The three lowest ⁵P° levels of Fe²²⁺, by Lehmann's method

Fe²²⁺ has four electrons around a clamped point nucleus of charge Z = 26. In the continuum, H = Σᵢ(pᵢ²/2 − 26/rᵢ) + Σᵢ<ⱼ 1/rᵢⱼ hartree. The sector ⁵P° has spin 2, L = 1 and odd parity, with multiplets at E₁ ≤ E₂ ≤ …. Enclose E₁, E₂ and E₃.

Bounds and ranges are rounded outwards (lower ends down, upper ends up), with c and η rounded up. Gaps and the last table's ranges come from the printed numbers.

For a large nuclear charge Z, first-order perturbation theory gives:
order as Z → ∞ | configuration | energy | at Z = 26
1 | 97.0% 1s2s2p3s, 2.0% 1s2p²3p and 1.0% 1s2s2p3d | −(29/36)Z² + 0.7979Z | −523.81
2 | 97.2% 1s2s2p3d, 1.4% 1s2p²3p and 1.4% 1s2s2p3s | −(29/36)Z² + 0.8590Z | −522.22
3 | 96.6% 1s2p²3p, 1.8% 1s2s2p3d and 1.6% 1s2s2p3s | −(29/36)Z² + 0.9011Z | −521.13
4 | 98.7% 1s2s2p4s, 0.7% 1s2p²4p and 0.6% 1s2s2p4d | −(25/32)Z² + 0.7014Z | −509.89

Lehmann's method needs a proved count of the ⁵P° levels below some ρ. Bazley's inequality 1/r₁₂ ≥ P(P r₁₂ P)⁻¹P gives solvable Hamiltonians below H, where P projects on pairs from a set of hydrogenic and compact Slater-type orbitals. All omitted orbitals of each l are lowered to the first of them (marked ≥) and feel no repulsion, so the lowest state that uses one is infinitely degenerate, and caps every bound.
orbitals | states | cap (core + omitted orbitals) | E₁ ≥ | E₂ ≥ | E₃ ≥ | E₄ ≥
no repulsion | – | – | −544.556 | −544.556 | −544.556 | −528.125
1s–4s, 2p–4p, 3d–4d | 210 | ⁴P° + ≥5s at −507.934 | −526.151 | −524.841 | −524.053 | −512.125
1s–4s, 2p–4p, 3d–4d + 5 compact | 1465 | ⁴P° + ≥5s at −506.688 | −524.499 | −523.382 | −522.085 | −510.649
1s–5s, 2p–5p, 3d–4d + 9 compact | 6680 | ⁴P° + ≥5d at −506.621 | −524.369 | −523.091 | −521.921 | −510.416
1s–5s, 2p–5p, 3d–4d + 25 compact | 86510 | ⁴P° + ≥5d at −506.576 | −524.298 | −522.886 | −521.801 | −510.318

From above, 500 Gaussians exp(−Σ aᵢⱼ rᵢ·rⱼ) times one component of a vector u, with u linear in the rᵢ, projected on ⁵P°, give E₁ ≤ −524.269, E₂ ≤ −522.832 and E₃ ≤ −521.749. E₁ and E₂ are at least 1.3 apart; E₂ and E₃ are at least 1.0 apart; E₃ and E₄ are at least 11 apart. So exactly three levels lie below ρ = −510.318.

If (H − x)(H − ρ)/(H + c) is negative on a j-dimensional trial space, with H + c > 0, at least j levels lie between x and ρ. For normalized Ritz vectors ψᵢ with values Uᵢ, the inverse is needed only on Rᵢ = (H − Uᵢ)ψᵢ, and only from above (Goerisch). Split H into kinetic and potential energy, T + V. In this sector H ≥ −524.298, so a dilation gives 0.86T + V ≥ −524.298/0.86. Hence H + c ≥ 0.14(T + 40) for c = 616 ≥ 0.14 × 40 + 524.298/0.86. Heat kernels then give a matrix η ≥ ⟨Rᵢ,(T + 40)⁻¹Rⱼ⟩. As (ρ + c)/0.14 ≤ 755, level i loses about 755ηᵢᵢ/(ρ − Uᵢ) while that is well below the spacings. Otherwise a higher vector's loss can drag down the levels beneath it. The proved bounds solve the whole 3×3 problem, in ball arithmetic.
25 Gaussians (6.1 s): U = −523.011, −520.099, −509.007. The last isn't below ρ, so this count gives no lower bound.
70 Gaussians (24 s): U = −524.119, −522.451, −510.154. The last isn't below ρ, so this count gives no lower bound.
200 Gaussians (140 s):
  U₁ = −524.246, ‖R₁‖² = 10700, η₁₁ = 0.0197, proved E₁ ≥ −526.68
  U₂ = −522.777, ‖R₂‖² = 12100, η₂₂ = 0.0528, proved E₂ ≥ −525.88
  U₃ = −521.659, ‖R₃‖² = 16200, η₃₃ = 0.0765, proved E₃ ≥ −525.10
500 Gaussians (800 s):
  U₁ = −524.269, ‖R₁‖² = 3640, loss ≈ 755 × 0.00301/14.0 = 0.16, proved E₁ ≥ −524.436
  U₂ = −522.832, ‖R₂‖² = 5810, loss ≈ 755 × 0.00807/12.5 = 0.49, proved E₂ ≥ −523.316
  U₃ = −521.749, ‖R₃‖² = 7010, loss ≈ 755 × 0.0111/11.4 = 0.74, proved E₃ ≥ −522.470

Lower bounds with 500 Gaussians, and gaps relative to binding energies of about 31.2, 29.8 and 28.7:
method | E₁ | E₂ | E₃
comparison Hamiltonian | −524.298 (0.093%) | −522.886 (0.18%) | −521.801 (0.18%)
Lehmann without the weight 1/(H + c) | −1138 (2000%) | −989 (1600%) | −782 (907%)
one vector, ρ = the next comparison level | −525.56 (4.1%) | −527.25 (15%) | −522.473 (2.5%)
one vector, ρ = the bound just proved for the level above | no bound | −533.1 (34%) | −522.473 (2.5%)
all three vectors together | −524.436 (0.54%) | −523.316 (1.6%) | −522.470 (2.5%)
For E₁, moving ρ from −522.886 to −510.318 by including the higher vectors narrows the gap by a factor of 7.7.

The ⁵P° continuum starts at the lowest ⁴P° level of Fe²³⁺, which a separate calculation puts in [−493.036, −493.034]. The best enclosures follow, with each binding energy also written as 264.5/ν². The last two columns are the trial states', and uncertified.
i | Eᵢ | Eᵢ − E₁ | binding | ν | ⟨Σrᵢ⟩ | repulsion
1 | [−524.298, −524.269] | 0 | [31.233, 31.264] | [2.9086, 2.9101] | 1.05 | 19.82
2 | [−522.886, −522.832] | [1.383, 1.466] | [29.796, 29.852] | [2.9766, 2.9795] | 0.947 | 21.09
3 | [−521.801, −521.749] | [2.468, 2.549] | [28.713, 28.767] | [3.0322, 3.0352] | 0.986 | 22.16